Boundary terms in a cluster bound for the spinless t–V model on a two-dimensional net with 12-rings and five sites per cell at n = 1/2

Spinless fermions move on an infinite two-dimensional lattice with sites A, B, C, D and E in each cell. Each cell's bonds, with the far end's cell offset in brackets, are of four types:
  α: A–C, B–D
  β: A–D
  γ: C–E, B–E(0,1)
  δ: E–E(1,1)
Coordination numbers are 2 for A, B, C and D, and 4 for E.

  H = Σ_bonds [−t T_ij + V q_i q_j],

with T_ij = c†_i c_j + h.c. and q_i = n_i − ½. Here t = 1 and V = −1. There are n = 1/2 fermions per site, or 5/2 per cell, and e is the ground-state energy per site.

Take the cluster E00 A10 B10 C10 D10 A11 C11 E11 E22, with sites numbered 1 to 9 in that order. Sites are named by position, so B10 is site B of cell (1,0). Which equalities between the means of equivalent operators raise its lower bound on e most, once the weights of H's own terms are optimized?

Bounds are rounded outwards (lower ones down, upper ones up). Gaps and percentages come from the printed numbers.

Averaging a ground state over the lattice's symmetries keeps its energy and gives equivalent terms equal means. The equivalent sites are A ~ D and B ~ C. So if a cluster operator h has the same total coefficient, for each type of term, as one cell of H, then 5e = ⟨h⟩, which is at least the lowest level λ of h over all sectors of particle number. Particle–hole symmetry makes a chemical potential unnecessary. A cluster's means refer to the lowest state of h, or to a mixture if there are several. The cluster has the bonds α 24 35 67, β 25, γ 38 78, δ 18 89. Equal weights give
  h = −(2/3)(T_24 + T_35 + T_67) − (T_25 + T_38 + T_78) − 0.5(T_18 + T_89) − (2/3)(q_2 q_4 + q_3 q_5 + q_6 q_7) − (q_2 q_5 + q_3 q_8 + q_7 q_8) − 0.5(q_1 q_8 + q_8 q_9),
and e ≥ −0.63099. The largest sector has 126 states. Some of the means that should agree are (uncertified)
  T_24 0.725, T_35 0.634, T_67 0.833;
  q_2 q_4 −0.116, q_3 q_5 −0.081, q_6 q_7 −0.167;
  T_38 0.536, T_78 0.514.
The optimized weights round to
  h = −0.2 T_24 − 1.49 T_35 − 0.31 T_67 − T_25 − 1.27 T_38 − 0.73 T_78 − (T_18 + T_89)/2 − 0.37 q_2 q_4 − 0.97 q_3 q_5 − 0.66 q_6 q_7 − q_2 q_5 − 1.25 q_3 q_8 − 0.75 q_7 q_8 − (q_1 q_8 + q_8 q_9)/2.
With 0, 1, 2, … fermions the lowest levels are about −1.50, −2.63, −3.062, −3.094, −3.094, −3.094, −3.094, −3.062, −2.63, −1.50. The proved minimum gives e ≥ −3.09449/5 ≥ −0.61890. A separate certificate, not shown, has less rounded coefficients, and its own minimum over all particle numbers gives −0.61885.

Upper bounds come from trial states. Uncorrelated sites, filled at random, have energy 0. A Hartree–Fock state with about equal densities on equivalent sites gives e ≤ −0.57901. Separate strips holding 17/18 of the bonds, in matrix-product states of bond dimension 120, give e ≤ −0.57882. A gap is the distance from a lower bound to −0.57901, relative to the energy 0.57901 gained over the uncorrelated sites.

If operators F and G are equivalent in the lattice, a multiple of F − G may be added to h, and the best one forces ⟨F⟩ = ⟨G⟩. Below, operators are averaged over the permutations generated by (1 9). For the five types of operator whose means disagree most, among simple ones on up to three orbitals, imposing just the most violated relation gives
  T_15 − T_16, with mean 0.196: e ≥ −0.61739;
  q_6 T_17 − q_5 T_13, with mean 0.090: e ≥ −0.61741;
  T_36 − T_57, with mean 0.088: e ≥ −0.61857;
  q_1 T_68 − q_1 T_58, with mean 0.057: e ≥ −0.61806;
  q_5 T_19 − q_6 T_19, with mean 0.044: e ≥ −0.61843.
Each step below makes such trials and keeps the best, reoptimizing all coefficients. An arrow is a translation, and ~ another symmetry.
step | F | G | their sites | ⟨F⟩, ⟨G⟩ before | both after | lower bound | its rise as a share of the starting gap
1 | T_15 | T_16 | E00 D10 ~ E00 A11 | −0.147, −0.343 | −0.184 | −0.61739 | 3.7%
2 | q_1 T_39 | q_1 T_79 | E00 B10 E22 ~ E00 C11 E22 | −0.025, −0.071 | −0.031 | −0.61690 | 1.2%
3 | T_57 | T_36 | D10 C11 ~ B10 A11 | −0.133, −0.204 | −0.168 | −0.61646 | 1.1%
4 | q_1 q_6 | q_1 q_5 | E00 A11 ~ E00 D10 | 0.023, −0.008 | −0.007 | −0.61616 | 0.8%
5 | q_1 T_58 | q_1 T_68 | E00 D10 E11 ~ E00 A11 E11 | 0.036, 0.028 | 0.034 | −0.61610 | 0.2%
6 | q_4 T_23 | q_3 T_45 | C10 A10 B10 ~ B10 C10 D10 | 0.160, 0.156 | 0.157 | −0.61606 | 0.1%
7 | q_3 T_56 | q_7 T_56 | B10 D10 A11 ~ C11 D10 A11 | 0.074, 0.070 | 0.072 | −0.61603 | 0.1%
8 | q_6 T_58 | q_5 T_68 | A11 D10 E11 ~ D10 A11 E11 | 0.015, 0.010 | 0.012 | −0.61601 | 0.1%

Optimizing the weights of H's terms imposes 6 relations and gives −0.61885. Whole families add to that:
family | more relations | lower bound | share of that gap closed
+ q_k T_ij | 15 | −0.61610 | 6.9%
+ T_ij | 2 | −0.61693 | 4.8%
+ q_i q_j | 5 | −0.61854 | 0.8%
+ the families on up to two orbitals together | 7 | −0.61641 | 6.1%
+ the families on up to three orbitals together | 22 | −0.61597 | 7.2%
The single families' largest mismatches at the optimized weights are q_6 T_17 0.149 against q_5 T_13 0.059; T_15 −0.147 against T_16 −0.343; q_1 q_5 −0.004 against q_1 q_6 −0.030.
The last row took 0.7 s from a warm start, and the eight chosen relations reach 99% of its gain over their starting point.

The gap 0.03696 of the best bound splits among the terms of H by the difference of their uncertified means:
term | coefficient per site | mean in the bound | in the best trial state | part of the gap
T_ij on α bonds | −0.4 | 0.7100 | 0.6713 | 0.015
q_i q_j on α bonds | −0.4 | −0.1108 | −0.1127 | 0.001
T_ij on β bonds | −0.2 | 0.5963 | 0.6133 | −0.003
q_i q_j on β bonds | −0.2 | −0.0663 | −0.0940 | 0.006
T_ij on γ bonds | −0.4 | 0.5201 | 0.5267 | −0.003
q_i q_j on γ bonds | −0.4 | −0.0443 | −0.0693 | 0.010
T_ij on δ bonds | −0.2 | 0.4213 | 0.3800 | 0.008
q_i q_j on δ bonds | −0.2 | −0.0216 | −0.0361 | 0.003

Result: −0.61597 ≤ e ≤ −0.57901, a gap of 6.4%. The lower bound comes from adding the families on up to three orbitals together, by a separate certificate that is not shown.